Borromean windows of AABC and its parts, in two-Yukawa wells

Particles move in the three-dimensional continuum at zero total momentum, with H = Σkᵢpᵢ² + gΣxᵢⱼ v(rᵢⱼ), p = −i∇ and v(r) = 2 exp(−3r)/r − exp(−r)/r. Here k = ħ²/2m is 1/2 for A, 1/10 for B and 1 for C, and x is 0 for AA, 1 for AB, 2.5 for AC and 1.5 for BC. Like particles are bosons. For AAB, AAC, ABC and AABC, numbered as written, bound the critical g above which H has negative spectrum. Which can be bound while none of their parts is?

Bounds are rounded outwards (lower ones down, upper ones up), which can only narrow a proved window. The table's ratios come from the printed bounds, and are also rounded outwards.

Counting nodes at zero energy shows that p² + gv first binds at g₀ ∈ [2.9453, 2.9454]. So a pair binds at g₀(kᵢ + kⱼ)/x, which is in [1.767, 1.768] for AB, [1.767, 1.768] for AC and [2.159, 2.160] for BC.
If the kinetic energy T is at least Σaᵢⱼpᵢⱼ², with each pᵢⱼ conjugate to rᵢⱼ, then H ≥ 0 for g ≤ g₀ min(a/x). The naive shares (kᵢ + kⱼ)/(number of bodies − 1) drop each pair's overall motion, and Hall and Post's (kᵢ + kⱼ)(mᵢ + mⱼ)/Σm do not. Better still, take a simplex with squared edges Dᵢⱼ, put (Dⱼₗ − Dᵢₗ)/2Dᵢⱼ of each spectator's pₗ into pᵢⱼ, match T whenever pᵢ = −pⱼ and the rest vanish, and tune D until a is nearly proportional to x. Shares and their equations are exact rationals, used unrounded, and decimals of a/x are rounded down. In the other direction, a trial state has negative energy above g = ⟨T⟩/⟨−Σxv⟩.

AAB. For AB, the naive a/x = 3/10 gives 0.883, and Hall and Post's 18/35 gives 1.514. Edges D₁₂ = 64 and D₁₃ = 35 give p₁₂ = (p₁ − p₂)/2 and p₁₃ = (p₁ − p₃)/2 − (29/70)p₂. Matching needs
a₁₂ + 1.6718 a₁₃ ≈ 1
(1/4) a₁₂ + 1.0073 a₁₃ ≈ 0.6
so T ≈ 0.007202 p₁₂² + 0.5938 (p₁₃² + p₂₃²). Now a/x ≥ 0.5938, and nothing binds up to 1.748.

AAC. For AC, the naive a/x = 3/10 gives 0.883, and Hall and Post's 9/25 gives 1.060. Edges D₁₂ = 21 and D₁₃ = 17 give p₁₂ = (p₁ − p₂)/2 and p₁₃ = (p₁ − p₃)/2 − (2/17)p₂. Matching needs
a₁₂ + 0.7630 a₁₃ ≈ 1
(1/4) a₁₂ + 1.1462 a₁₃ ≈ 1.5
so T ≈ 0.001811 p₁₂² + 1.308 (p₁₃² + p₂₃²). Now a/x ≥ 0.5233, and nothing binds up to 1.541.

ABC. For AB, AC and BC, the naive a/x = (3/10, 3/10, 11/30) gives 0.883, and Hall and Post's (0.5538, 0.1384, 0.6205) gives only 0.407. Edges D₁₂ = 35, D₁₃ = 57 and D₂₃ = 50 give p₁₂ = (p₁ − p₂)/2 − (1/10)p₃, p₁₃ = (p₁ − p₃)/2 + (5/38)p₂ and p₂₃ = (p₂ − p₃)/2 + (11/50)p₁. Matching needs
a₁₂ + 0.1357 a₁₃ + 0.0784 a₂₃ ≈ 0.6
(9/25) a₁₂ + a₁₃ + 0.5184 a₂₃ = 1.5
(4/25) a₁₂ + 0.3989 a₁₃ + a₂₃ ≈ 1.1
so T ≈ 0.4115 p₁₂² + 1.028 p₁₃² + 0.6239 p₂₃². Now a/x ≥ (0.4114, 0.4113, 0.4159), and nothing binds up to 1.211.

AABC. For AB, AC and BC, the naive a/x = (1/5, 1/5, 11/45) gives 0.589, and Hall and Post's (12/25, 3/25, 0.5377) gives only 0.353. Edges D₁₂ = 134, D₁₃ = 82, D₁₄ = 122 and D₃₄ = 91 give p₁₂ = (p₁ − p₂)/2, p₁₃ = (p₁ − p₃)/2 − (13/41)p₂ − (31/164)p₄, p₁₄ = (p₁ − p₄)/2 − (3/61)p₂ + (9/244)p₃ and p₃₄ = (p₃ − p₄)/2 + (20/91)(p₁ + p₂). Matching needs
a₁₂ + 1.3352 a₁₃ + 0.6032 a₁₄ ≈ 1
(1/4) a₁₂ + 1.0335 a₁₃ + 0.2219 a₁₄ + 0.0785 a₃₄ ≈ 0.6
(1/4) a₁₂ + 0.4912 a₁₃ + 1.2032 a₁₄ + 0.5181 a₃₄ ≈ 1.5
0.1934 a₁₃ + 0.5765 a₁₄ + a₃₄ ≈ 1.1
so T ≈ 0.001683 p₁₂² + 0.3521 (p₁₃² + p₂₃²) + 0.8756 (p₁₄² + p₂₄²) + 0.5271 p₃₄². Now a/x ≥ (0.3521, 0.3502, 0.3514), and nothing binds up to 1.031.

Sums of correlated Gaussians (their number and time in brackets) give upper bounds. A cluster also has negative spectrum once any part of it does, which gives the better upper bound 1.768 for AAB (from AB). The last column is the critical g relative to the g at which one of the cluster's pairs first binds, so it is at most 1.
cluster | critical g ≥ | ≤, small basis | ≤, large basis | ratio
AAB | 1.748 | 1.788 (8, 0.2 s) | 1.771 (32, 1.9 s) | [0.988, 1.000]
AAC | 1.541 | 1.733 (8, 0.1 s) | 1.713 (32, 1.4 s) | [0.871, 0.970]
ABC | 1.211 | 1.486 (8, 0.1 s) | 1.459 (32, 1 s) | [0.684, 0.826]
AABC | 1.031 | 1.312 (10, 0.3 s) | 1.296 (48, 8.1 s) | [0.583, 0.734]
For AAB no window below the pair's 1.767 is proved. AAC is bound with no bound part for 1.713 < g ≤ 1.767. ABC is bound with no bound part for 1.459 < g ≤ 1.767. AABC has negative spectrum before any pair does, but ABC is only excluded up to 1.211, so which of them binds first is undecided.